Rydberg blockade on a 20-site patch of the maple-leaf lattice, at detuning Δ = 6

20 atoms sit on a triangular grid of spacing 1 (dots are empty):
   .   .   1   2   3
 .   4   5   6   7   8
   9  10  11   .  12
13   .  14  15  16  17
   .  18  19  20   .
A radius of 1.9 blockades 65 pairs. No such pair may be doubly excited. In units of half the Rabi frequency, H = −Σ σˣᵢ − Δk on the allowed configurations, where k counts excited atoms and Δ = 6. Bound the lowest energy E₀.

Bounds, including those on Hψ/ψ, ⟨k⟩ and the cliques' levels, are rounded outwards (lower ones down, upper ones up). Widths come from the printed bounds.

Keeping the blockade only inside the cliques {1,2,5,6}, {3,7,8,12}, {4,11}, {9,10,13}, {14,15,18,19}, {16,17,20} enlarges the space, which can only lower the energy. Each clique is then a superatom whose drive grows as √size, with lowest level −(6 + √(36 + 4×4))/2 > −6.606, −(6 + √(36 + 4×3))/2 > −6.465 and −(6 + √(36 + 4×2))/2 > −6.317, so E₀ ≥ −3×6.606 − 2×6.465 − 6.317 = −39.065.

Off-diagonal elements are ≤ 0, so E₀ ≥ min Hψ/ψ for any ψ > 0 (Barta). The N(k) configurations with k excitations leave at most F(k) atoms free to be excited. Take ψ = 1.95ᵏ. Then Hψ/ψ (last column) is lowest for an excited set that leaves the most free:
k | N | such a set | its free atoms | F | −k/1.95 − 6k − 1.95F ≥
0 | 1 | {} | {1…20} | 20 | −39
1 | 20 | {13} | {1…8,11,12,14,15,16,17,19,20} | 16 | −37.72
2 | 125 | {4,13} | {2,3,6,7,8,12,14,15,16,17,19,20} | 12 | −36.43
3 | 294 | {4,13,14} | {2,3,6,7,8,12,16,17} | 8 | −35.14
4 | 248 | {4,6,8,13} | {14,16,19,20} | 4 | −33.86
5 | 58 | {2,9,11,12,18} | {20} | 1 | −34.52
6 | 2 | {2,9,11,12,18,20} | {} | 0 | −39.08
So this ψ gives E₀ ≥ −39.08. From above, ψ = 28ᵏ weights the rows by N×784ᵏ, mostly k = 5 (3.57%) and k = 6 (96.41%). The unrounded weights give ⟨k⟩ ≥ 5.963, so E₀ ≤ −(6 + 2/28)⟨k⟩ ≤ −36.20.

Now let ψ be any function of k. Barta gives E₀ ≥ −37.13 if every ratio r(k) = ψ(k+1)/ψ(k) has F(k)r(k) ≤ 37.13 − 6k − k/r(k−1). Rounding each down:
  r(0) = 37.13/20 → 1.856
  r(1) = (37.13 − 6 − 1/1.856)/16 → 1.911
  r(2) = (37.13 − 12 − 2/1.911)/12 → 2.006
  r(3) = (37.13 − 18 − 3/2.006)/8 → 2.204
  r(4) = (37.13 − 24 − 4/2.204)/4 → 2.828
  r(5) = (37.13 − 30 − 5/2.828)/1 → 5.361
and finally 37.13 − 36 − 6/5.361 ≈ 0.011 ≥ 0. This is a tridiagonal eigenproblem with squared off-diagonals (k+1)F(k) = 20, 32, 36, 32, 20, 6. Rayleigh's upper bound replaces F(k) by its mean (k+1)N(k+1)/N(k), giving 20, 2²×125/20 ≈ 25.0, 3²×294/125 ≈ 21.2, 4²×248/294 ≈ 13.5, 5²×58/248 ≈ 5.85, 6²×2/58 ≈ 1.24.

Barta's and Rayleigh's bounds, each optimized separately, with parameters counted after symmetry and widths relative to the 0.9744 that driving provably gains below −36:
  ψ(k), from the two tridiagonal eigenvalues (6 parameters): [−37.1211, −36.2175], 93%
  a factor per excited atom (20 parameters, 0.1 s): [−38.1401, −36.9744], 120%
  × a function of k (25 parameters, 0.1 s): [−37.0510, −36.9744], 7.9%
  × a factor per free atom (45 parameters, 0.9 s): [−36.9831, −36.9744], 0.89%
  eigenvector (all 748 configurations): [−36.9745, −36.9744]

Eigenvectors also give E₀ ≥ −35.5147 at Δ = 5.75 and −38.4373 at 6.25. By concavity in Δ, the ground state's ⟨k⟩ lies between 4(36.9744 − 35.5147) = 5.8388 and 4(38.4373 − 36.9744) = 5.8516. So a measurement finds one of the 2 maximum independent sets with probability ≥ ⟨k⟩ − 5 ≥ 0.8388 (numerically 0.86).